Stark shift of (fluoromethyl)germane at 5 kV/cm

Treat (fluoromethyl)germane (SMILES F[CH2][GeH3]) as a rigid rotor with principal axes a, b and c, ignoring nuclear spin. Its calculated dipole (B3LYP/def2-SVPD) is 0.91 D along the a axis and 1.38 D along the b axis. With no angular momentum about the field, a state is a function of the field's direction n = (x, y, z) in the frame (a, b, c). In GHz, with its rounded rotational constants, a coupling of 0.5034 per D·kV/cm and L = −i n×∇ on the unit sphere,

H = 26 L_x² + 3.48 L_y² + 3.26 L_z² − 2.29x − 3.47y.

Bound its lowest eigenvalue E, and how well 5 kV/cm orients the dipole. All claims are about this model, not about experiment.

Bounds, including derived ones and any figure marked "at least", are rounded outwards (lower ones down, upper ones up), and the field term's minimum is rounded down. Gaps and percentages come from the printed bounds.

The field term alone gives E ≥ −4.15753. To use the kinetic energy, take Barta's bound E ≥ min Hψ/ψ with ψ = exp(k·n). The linear part of this local energy is (6.74k_x − 2.29)x + (29.26k_y − 3.47)y, when k_z = 0, and the rest is −26(n×k)_x² − 3.48(n×k)_y² − 3.26(n×k)_z². Cancelling the linear part, with k ≈ (0.34, 0.119, 0), proves E ≥ −0.768. The better choice k = (0.3, 0.113, 0) has

Hψ/ψ ≈ −0.268x − 0.1636y − 0.0416x² + 0.221xy − 0.2934y² − 0.6452z².

Add 0.646(x² + y² + z² − 1), which is zero, and complete the squares:

0.6044(x + 0.1829y − 0.2217)² + 0.3324(y − 0.1724)² + 0.000806z² − 0.6856.

Done in exact fractions, this gives E ≥ −0.686.

From above, k = (0.325, 0.117, 0) has |⟨n⟩| = coth 2|k| − 1/(2|k|) = 0.223270, with |k| = 0.345419, and energy (0.223270/0.345419)(3.37·0.325² + 14.63·0.117² − 2.29·0.325 − 3.47·0.117). Hence E ≤ −0.3839.

For a convergent ladder, keep the spherical harmonics up to J, and within the rest replace the field term by its minimum, about −4.15753. That lowers H and leaves only shell J + 1 coupled; higher shells lie above 3.26(J + 2)(J + 3) − 4.15753. At J = 0 the coupled levels solve E = −2.29²/[3(2.582 − E)] − 3.47²/[3(25.102 − E)], the rest of shell 1 lies at 25.322, and the bound is the least of all these.

J | lower | Ritz (upper) | gap/|E| | time
0 | −0.69 | 0 | 179% | 5 ms
1 | −0.3858 | −0.3808 | 1.3% | 4 ms
2 | −0.3850939 | −0.3850860 | 0.0021% | 4 ms
3 | −0.38509335 | −0.38509334 | 2.6×10⁻⁶% | 7 ms

So the exponentials miss E by 78% from below and 0.31% from above, and the ladder passes them at J = 1 and J = 2. Second-order perturbation theory, −(2.29²/6.74 + 3.47²/29.26)/3 = −0.3965, is too low by at least 0.011. Harmonic libration about the field, with quanta 5.206 and 12.62, gives half their sum less 4.15753, or 4.7555, too high by at least 5.1. Taken alone, the dipole along a gives [−0.25246, −0.25245] and the dipole along b gives [−0.13683, −0.13682]; their sum is too low by at least 0.0041.

E is concave in the field, and its slope against the relative field is −√(2.29² + 3.47²)⟨cos⟩, for the angle between dipole and field. At 4.95 and 5.05 kV/cm it is at least −0.377639 and −0.392616, against at most −0.385093 midway. So (−0.377639 + 0.385093)/0.01 ≤ √(2.29² + 3.47²)⟨cos⟩ ≤ (−0.385093 + 0.392616)/0.01, and for (fluoromethyl)germane ⟨cos⟩ lies in [0.1792, 0.1810]. The last Ritz state has ⟨n⟩ = (0.211, 0.076, 0), uncertified, for a dipole along (0.551, 0.835, 0). The next eigenvalue of this H, 6.74 above E without a field, lies in [6.816142, 6.816144] by the last row's matrices, which is 7.20123 to 7.20124 above it.

Gaps and ratios use the printed bounds unless stated. Intermediate decimals and uncertified values are each rounded from full precision, but the libration estimate uses the printed ones. The comparisons with E use the table's best bounds, which are tighter than the worked exponentials'.